Four particles with softened gravity: the lowest level of each permutation symmetry

Four particles of equal mass move in the three-dimensional continuum at zero total momentum, with H = Σpᵢ²/2m + Σv(rᵢⱼ) over 6 pairs and v(r) = −erf(0.25r)/r. Units are ħ = m = 1. Functions of their positions are sorted by Young diagrams, from the symmetric [4] to the antisymmetric [1,1,1,1]. Bound the bottom E of the spectrum for each diagram. Which orderings follow?

Bounds and ranges are rounded outwards (lower ends down, upper ends up). Gaps come from the printed numbers.

Pairs. At zero total momentum H is the sum over pairs of ap² + v with a = 2/4 (Hall–Post), so an even pair is above that operator's lowest even level, and an odd pair above its lowest odd one (0 if there is none). These are at least −0.1537 and −0.0930. On average, even pairs outnumber odd ones by the diagram's content, Σ(column − row).
Stars. H is also half the sum, over each choice of a central particle, of the others moving independently around it in ap² + v with a = 1/3 (Lévy-Leblond). They must fill its levels as if each column of the diagram were one kind of fermion. Let Fₙ be the sum of the lowest n states; labels such as 1p count the levels within a partial wave. A column of length n then contributes [(4 − n)Fₙ + nFₙ₋₁]/2. The lowest states are at or above −0.1724 (1s) and −0.1158 (1p ×3).
diagram | content | even, odd pairs | pairs: E ≥
[4] | 6 | 6, 0 | −0.9222
[3,1] | 2 | 4, 2 | −0.8008
[2,2] | 0 | 3, 3 | −0.7401
[2,1,1] | −2 | 2, 4 | −0.6794
[1,1,1,1] | −6 | 0, 6 | −0.5580
Stars beat pairs for none of these; for [1,1,1,1] they give 2 F₃ ≥ −0.8080.

Upper bounds come from one determinant for each column, a product that has exactly that symmetry because the columns fill nested sets of oscillator orbitals, the lowest being exp(−r²/2s), filled in the order x, y, z, xx, xy, xz, yy, …. With Q quanta, their internal kinetic energy is (Q + 4.5)/2s, and their potential energy is a sum of Talmi integrals Iₖ, the means of v in the densities r²ᵏ exp(−r²/2s). As v is concave in r², any tangent α + λr² lies above it, and that solvable problem bounds E from the same side (envelope theory). The gap to the best lower bound is relative to the size of the lower bound.
diagram | Q | ⟨V⟩ | s | E ≤ | envelope: E ≤ | gap
[4] | 0 | 6I₀ | 7.62 | −0.9160 | −0.8516 | 0.67%
[3,1] | 1 | 4I₀ + 2I₁ | 8.61 | −0.7875 | −0.7049 | 1.7%
[2,2] | 2 | (11/4)I₀ + (5/2)I₁ + (3/4)I₂ | 9.81 | −0.6728 | −0.5749 | 9.1%
[2,1,1] | 2 | 2I₀ + 4I₁ | 9.66 | −0.6642 | −0.5749 | 2.2%
[1,1,1,1] | 3 | 6I₁ | 10.8 | −0.5454 | −0.4630 | 2.3%

What follows. The bounds order 9 of the 10 pairs of diagrams, through chains of these steps: [4] is below [3,1]; [3,1] is below [2,2] and [2,1,1]; [2,2] and [2,1,1] are below [1,1,1,1]. The step from [4] to [3,1] costs between 0.115 and 0.135.